The vertical quartet–sextet gap of MnH⁺, by partitioning

MnH⁺ has a bond of 1.61 Å, with z pointing from Mn to H. Ĥ is the Coulomb Hamiltonian of 7 electrons (18 more are frozen) in 7 orbitals: 6σ² 1δ² 3π² 7σ¹ of Hartree–Fock (ROHF) in def2-TZVP, and the virtual combination closest to the MINAO space. Its rounded integrals define a finite-basis problem, not the continuum one. Energies are in mEh, with totals counted from E(ROHF) = −1150.145 Eh. The spin-averaged Fock levels are 6σ −646 (68% on H), 1δ −431 (100% on Mn), 3π −427 (100% on Mn), 7σ −414 (98% on Mn) and 8σ −143 (71% on Mn). Percentages are uncertified weights of orbitals on atoms and, below, of vectors in excitations i → a of the ROHF determinant (only the largest are listed). The active orbitals are then relaxed to minimize the mean energy of the two states below (CASSCF), and keep their names.

Bound G = E(sextet) − E(quartet) between the lowest states of each spin in these orbitals (labels in C₂v), from growing sets of perturbatively selected configurations. Bounds are rounded outwards. Widths are taken from the printed bounds; other table entries, intermediate steps and diagnostics use unrounded values.

As an exception, the bounds on G come from the printed bounds on the two energies. The Ritz bound U is rounded up.

Each set starts from the heaviest configuration in its spin's lowest state, as found by an untimed diagonalization. The kept configurations give a Ritz bound U, with residual r. Replacing Ĥ's block among the others by anything smaller gives a lower bound, as a small Schur complement. Two choices are a flat floor q, and a scaled diagonal U + κ(D − U), with D each configuration's mean energy. The best q and κ are found from that whole block, and proved by Cholesky factorizations. For small r, the scaled bound is usually about U − e₂/κ, where e₂ = Σr²/(D − U) is the second-order correction.

The quartet (92 ⁴A₁ states) starts from ROHF's occupations. Left outside is a state that is 53% 6σ → 8σ, too low for a useful κ. 
kept | ms | U | ‖r‖ | q | flat bound | e₂ | κ | scaled bound | state that limits κ
4 | 2 | 147.4 | 114 | 137 | 27.7 | – | – | – | 53% 6σ → 8σ
8 | 3 | 133.0 | 62.4 | 137 | 66.6 | 11.3 | 0.01 | 66.5 | 54% 6σ → 8σ
22 | 3 | 126.1 | 61.1 | 138 | 9.2 | 9.15 | 0.12 | 28.7 | 62% 7σ → 1δ
26 | 3 | 116.8 | 44.2 | 138 | 41.2 | 6.03 | 0.19 | 62.8 | 58% 7σ → 1δ
30 | 3 | 104.2 | 58.5 | 138 | 5.0 | 4.55 | 0.27 | 70.5 | 54% 7σ → 1δ
43 | 4 | 97.517 | 1.74 | 188 | 16.723 | 0.00629 | 0.46 | 97.501 | 74% 1δ → 7σ
With 30 kept, the scaled bound is 27 under the uncertified 97.509, and the flat one 93. Plain U − e₂ is no bound: with 8 kept it gives 121.7, above that 97.509.

The sextet (18 ⁶A₁ states) starts from ROHF's occupations. Its largest second-order terms are 14.6 (6σ² → 8σ²), 5.23 (6σ → 8σ) and 0.456 (6σ² → 7σ 8σ). With a residual norm of 110.81 and q = 130, the flat bound is 68.66 − √(61.34² + 110.81²) ≈ −58.0.
kept | ms | U | ‖r‖ | q | flat bound | e₂ | κ | scaled bound | state that limits κ
1 | 1 | 7.4 | 111 | 130 | −58.0 | 20.7 | 0.36 | −39.2 | 52% 6σ → 8σ
2 | 1 | −6.9 | 58.1 | 130 | −30.6 | 9.53 | 0.39 | −30.0 | 53% 6σ → 8σ
8 | 1 | −16.0 | 44.2 | 245 | −25.4 | 3.81 | 0.65 | −23.4 | 56% 6σ → 1δ
9 | 1 | −19.0 | 22.9 | 245 | −21.3 | 0.908 | 0.65 | −20.7 | 56% 6σ → 1δ
10 | 1 | −19.45 | 20.9 | 245 | −21.20 | 0.601 | 0.66 | −20.40 | 56% 6σ → 1δ
11 | 1 | −19.96 | 8.02 | 245 | −20.34 | 0.0834 | 0.66 | −20.12 | 56% 6σ → 1δ
With 10 kept, the scaled bound is 0.34 under the uncertified −20.059, and the flat one 1.1. Plain U − e₂ is no bound: with 1 kept it gives −13.3, above that −20.059.

Factorizations show that no other symmetry of either spin in this space falls below its bound. Row by row, with the better lower bound, G lies in [−186.6, −20.3], [−163.0, −73.5], [−149.5, −44.7], [−137.5, −81.8], [−124.60, −89.95] and [−117.637, −117.461]. The last is [−3.2011, −3.1962] eV, with a width of 0.15% of the uncertified |G| = 117.6 mEh. In this space the sextet is lower, as row 1 is the first to show.

Varying Mn–H, with new orbitals and 47% to 61% kept:
Mn–H | quartet | energy | sextet | energy | G
1.40 Å | ⁴A₁, 66% ROHF's occupations | [110.632, 110.648] | ⁶A₁, 93% ROHF's occupations | [2.43, 2.91] | [−108.218, −107.722]
1.61 Å | ⁴A₁, 55% ROHF's occupations | [97.501, 97.517] | ⁶A₁, 92% ROHF's occupations | [−20.12, −19.96] | [−117.637, −117.461]
1.80 Å | ⁴A₁, 51% 6σ → 8σ | [94.025, 94.031] | ⁶A₁, 89% ROHF's occupations | [−19.650, −19.613] | [−113.681, −113.638]
1.90 Å | ⁴A₁, 67% 6σ → 8σ | [91.147, 91.150] | ⁶A₁, 86% ROHF's occupations | [−16.100, −16.086] | [−107.250, −107.233]

So G is lower at 1.61 Å than at any other value shown.